The monomer–dimer gas on the bilayer triangular lattice with two types of bond

The infinite bilayer triangular lattice has sites A and B in each cell (r₁,r₂). With a bare letter meaning cell 0, the bonds of type 1 are the translates of A–A(1,0), A–A(0,1), A–A(1,−1), B–B(1,0), B–B(0,1) and B–B(1,−1); those of type 2 are the translates of A–B. Dimers cover bonds, no two sharing a site, with activity 3z on type 1 and z on type 2, where z = 1/4. Bound the pressure p = lim (ln Z)/N per site.

Bounds are rounded outwards (lower ones down, upper ones up). Gaps and percentages come from the printed numbers.

By Heilmann–Lieb the matching polynomial's roots are real, with squares x ≤ 4×18 = 72, as a path continues along bonds of total weight at most 18. So p is the mean of g(x) = ½ ln(1 + (1/4)x), whose derivatives alternate in sign. By Godsil, ⟨xᵏ⟩ counts closed walks of length 2k on the tree of self-avoiding paths, each outward step weighted by its activity over z.

From any site, the paths of 1, 2, … steps weigh 19, 306, 4608, 68040, 994788, and the closed walks of 2, 4, … steps 19, 19² + 6×3×16 + 18 = 667, 19³ + 2×19×306 + 6×3×16² + 18² + 4608 = 28027, then 1284247 and 61932079.
With four rings of 3 bonds per cell, of total weight 108, the mean first departs from that on the tree of all non-reversing paths at k = 3: 28351 − 6×108/2 = 28027.

For k = 0, 1, …, the moments mₖ = ⟨xᵏ⟩ begin 1, 19, 667, 28027, 1284247, 61932079, 3089274229, 157846572847. The means of (72 − x)xᵏ begin 53, 701, 19997, 733697, 30533705, 1369835459.

A Gauss, Radau or Lobatto rule replaces the spectrum by a few weighted nodes with the same moments up to order K, fixing none, one or both ends of x's range as nodes. The others are the roots of a polynomial that is orthogonal under the weight which vanishes at those ends. The rule integrates a Hermite interpolant of g, whose remainder has one sign, so rules with a node at 0 give lower bounds and the others upper bounds.
K = 1: Lobatto gives (53/72) g(0) + (19/72) g(72), so p ≥ 0.388.
   Gauss gives g(19), so p ≤ 0.875.
K = 2: Radau gives (306/667) g(0) + (361/667) g(667/19), so p ≥ 0.616.
   Radau gives 0.90177 g(701/53) + (306/3115) g(72) ≈ 0.658 + 0.145, so p ≤ 0.803.
K = 3: Lobatto gives 0.3948 g(0) + 0.5653 g(28.53) + 0.03993 g(72) ≈ 0 + 0.592 + 0.059, so p ≥ 0.651.
   Gauss, from the roots of 17x² − 853x + 4868, gives 0.6644 g(6.566) + 0.3356 g(43.61) ≈ 0.323 + 0.416, so p ≤ 0.739.
K = 4: Radau, from the roots of 2434x² − 158519x + 1974445, gives 0.2968 g(0) + 0.4751 g(16.78) + 0.2281 g(48.35) ≈ 0 + 0.391 + 0.293, so p ≥ 0.684.
   Radau, from the roots of 15790x² − 690779x + 3178933, gives 0.6030 g(5.226) + 0.3804 g(38.52) + 0.01660 g(72) ≈ 0.252 + 0.450 + 0.024, so p ≤ 0.726.
K = 5: Lobatto, from the roots of x² − 58.83x + 631.5, gives 0.26894 g(0) + 0.45359 g(14.13) + 0.27055 g(44.70) + 0.0069216 g(72) ≈ 0 + 0.343 + 0.338 + 0.010, so p ≥ 0.691.
   Gauss, from the roots of 10853x³ − 868686x² + 16925607x − 46350002, gives 0.48377 g(3.2625) + 0.35146 g(25.556) + 0.164767 g(51.2226) ≈ 0.14427 + 0.35146 + 0.21626, so p ≤ 0.712.

Gaps are relative to the last row's midpoint, p ≈ 0.703, and K = 9 is skipped.
K | p ≥ | p ≤ | gap/p
6 | 0.698 | 0.710 | 1.7%
7 | 0.6998 | 0.7056 | 0.83%
8 | 0.7017 | 0.7048 | 0.44%
10 | 0.70269 | 0.70358 | 0.13%
These rules and 10 exact moments took 2 s. The Mayer series begins 19/8 − 667/64 + 28027/384 − 1284247/2048 ≈ −562.1, with growing terms. Over a range of z, K = 8 gives:
z | p ≥ | p ≤
1/16 | 0.330432 | 0.330470
1/8 | 0.49698 | 0.49745
1/4 | 0.7017 | 0.7048
1/2 | 0.937 | 0.950
1 | 1.194 | 1.227
5/2 | 1.553 | 1.632

The covered share of the sites is ρ = ⟨zx/(1 + zx)⟩. Its derivatives in x alternate too, and the rules without the top node are Padé approximants. These are the first few.
ρ ≤ 19z/(1 + 19z) ≤ 0.8261
ρ ≥ 361z/(19 + 667z) ≥ 0.4858
ρ ≤ (323z + 4868z²)/(17 + 853z + 4868z²) ≤ 0.7203
ρ ≥ (46246z + 1388383z²)/(2434 + 158519z + 1974445z²) ≥ 0.5942
ρ ≤ (206207z + 9266083z² + 46350002z³)/(10853 + 868686z + 16925607z² + 46350002z³) ≤ 0.6741
K = 10 gives 0.6435 ≤ ρ ≤ 0.6486. The Bethe approximation, which ignores rings, gives p ≈ 0.7056, and that lies 0.29% of p above the upper bound.